Partition function of an Ising spin glass on an antiprism over a 5-gon

Spins σ = ±1 on sites a to j have H = −ΣJσσ′ over 20 bonds.
J = 1: ab, ac, ai, aj, bc, cd, ce, de, df, eg, fg, fh, gh, gi, hi, hj
J = −1: bd, bj, ef, ij
Bound ln Z at kT = 2.

Bounds are rounded outwards (lower ones down, upper ones up), and the gaps between them come from the printed numbers.

As a trial state, keep only the tree ab, ac, ai, ce, de, fh, gh, gi, hj. Correlations multiply along it, with t = tanh(1/2) = 0.4621, so the other bonds' J⟨σσ⟩ are: aj via igh, t⁴; bc via a, t²; bd via ace, −t⁴; bj via aigh, −t⁵; cd via e, t²; df via ecaigh, t⁷; ef via caigh, −t⁶; eg via cai, t⁴; fg via h, t²; hi via g, t²; ij via gh, −t³. Gibbs–Bogoliubov adds (4t² − t³ + t⁴ − t⁵ − t⁶ + t⁷)/T to 10 ln 2 + 9 ln cosh(1/2), so ln Z ≥ 8.399. Retuning the tree's correlations gives 8.622, with gh moving most, to 0.81.

If a random tree contains each bond with probability ρ, then H is the mean of tree models with couplings J/ρ, and convexity bounds ln Z from above. With the three trees
ab, ac, ai, aj, de, df, fh, gh, hi
ab, bc, bd, bj, ce, ef, eg, gh, ij
ai, bj, cd, ce, df, fg, fh, gi, hj
equally likely, ln Z ≤ 10 ln 2 + (14/3) ln cosh(3/4) + (13/3) ln cosh(3/2) ≤ 11.844. Over all 30,250 spanning trees, ρ is the effective resistance: 47/110 on ab, aj, bc, cd, de, ef, fg, gh, hi, ij; 26/55 on ac, ai, bd, bj, ce, df, eg, fh, gi, hj. That gives 11.625.

Any n sites can hold Σρ ≤ n − 1, and within that limit the best ρ evens out |J|/ρ. The densest part is the whole graph, with Σ|J| = 20 for nine tree bonds. So ln Z ≤ 10 ln 2 + 9 ln cosh(10/9) ≤ 11.620, whatever the signs.

Splitting Z by the relative signs of some spins merges them into one, which feels the sum of their fields. Each line bounds one branch's ln Z with its own best ρ, after any constant ΣJσσ′/T among the merged spins.
a = j: field c + h; 1/2 + 9 ln 2 + 8 ln cosh(15/16) ≤ 9.8346
a = −j: field 2b + c − h + 2i; −1/2 + 9 ln 2 + 8 ln cosh(19/16) ≤ 10.4047
a = j = i: field c + g + 2h; 1/2 + 8 ln 2 + 6 ln cosh(13/12) + ln cosh(1) ≤ 9.471
a = j = −i: field c − g; 1/2 + 8 ln 2 + 7 ln cosh(13/14) ≤ 8.709
a = −j = i: field 2b + c + g; 1/2 + 8 ln 2 + 6 ln cosh(13/12) + ln cosh(1) ≤ 9.471
a = −j = −i: field 2b + c − g − 2h; −3/2 + 8 ln 2 + 7 ln cosh(17/14) ≤ 8.285
a = j = i = e: field 2c + d − f + 2g + 2h; 1/2 + 7 ln 2 + 3 ln cosh(4/3) + 2 ln cosh(5/4) + ln cosh(1) ≤ 9.180
a = j = i = −e: field −d + f + 2h; 1/2 + 7 ln 2 + 4 ln cosh(1) + 2 ln cosh(3/4) ≤ 7.604
a = j = −i = e: field 2c + d − f; 1/2 + 7 ln 2 + 4 ln cosh(1) + 2 ln cosh(3/4) ≤ 7.604
a = j = −i = −e: field −d + f − 2g; 1/2 + 7 ln 2 + 4 ln cosh(1) + 2 ln cosh(3/4) ≤ 7.604
a = −j = i = e: field 2b + 2c + d − f + 2g; 1/2 + 7 ln 2 + 3 ln cosh(4/3) + 2 ln cosh(5/4) + ln cosh(1) ≤ 9.180
a = −j = i = −e: field 2b − d + f; 1/2 + 7 ln 2 + 4 ln cosh(1) + 2 ln cosh(3/4) ≤ 7.604
a = −j = −i = e: field 2b + 2c + d − f − 2h; −3/2 + 7 ln 2 + 3 ln cosh(4/3) + 2 ln cosh(5/4) + ln cosh(1) ≤ 7.180
a = −j = −i = −e: field 2b − d + f − 2g − 2h; −3/2 + 7 ln 2 + 3 ln cosh(4/3) + 2 ln cosh(5/4) + ln cosh(1) ≤ 7.180
The table sums Z over these branches and those of further splits, giving each its own retuned tree for the lower bound. The spins are picked greedily for the upper bound, in an untimed search. Gaps are relative to ln Z − 10 ln 2, which by enumeration is 2.152.
spins merged | ln Z ≥ | ln Z ≤ | gap | time
aj | 8.629 | 10.853 | 103% | 0.1 s
aji | 8.798 | 10.491 | 79% | 0.2 s
ajie | 8.914 | 10.311 | 65% | 0.2 s
ajied | 8.990 | 9.561 | 27% | 0.4 s
ajiedb | 9.025 | 9.339 | 15% | 0.6 s
ajiedbf | 9.052 | 9.154 | 4.7% | 0.9 s

Of ten rings of 3 bonds, abj, aij, bcd, def, efg and hij are frustrated; of ten rings of 4 bonds, abdc, acbj, bced, cdfe, efhg and ghji are frustrated. Enumeration gives the levels −12 (×6), −8 (×74), −4 (×264), 0 (×356), … and ln Z = 9.083. Bethe's choice ρ = 1 gives 9.334, which the bounds already show to be too high. At other temperatures, without branching, ln Z is bounded as follows.
T | tree ≥ | exact | reweighted ≤
8 | 7.01 | 7.08 | 7.28
4 | 7.28 | 7.52 | 8.26
1 | 13.65 | 14.01 | 20.80
1/2 | 25.40 | 25.80 | 40.70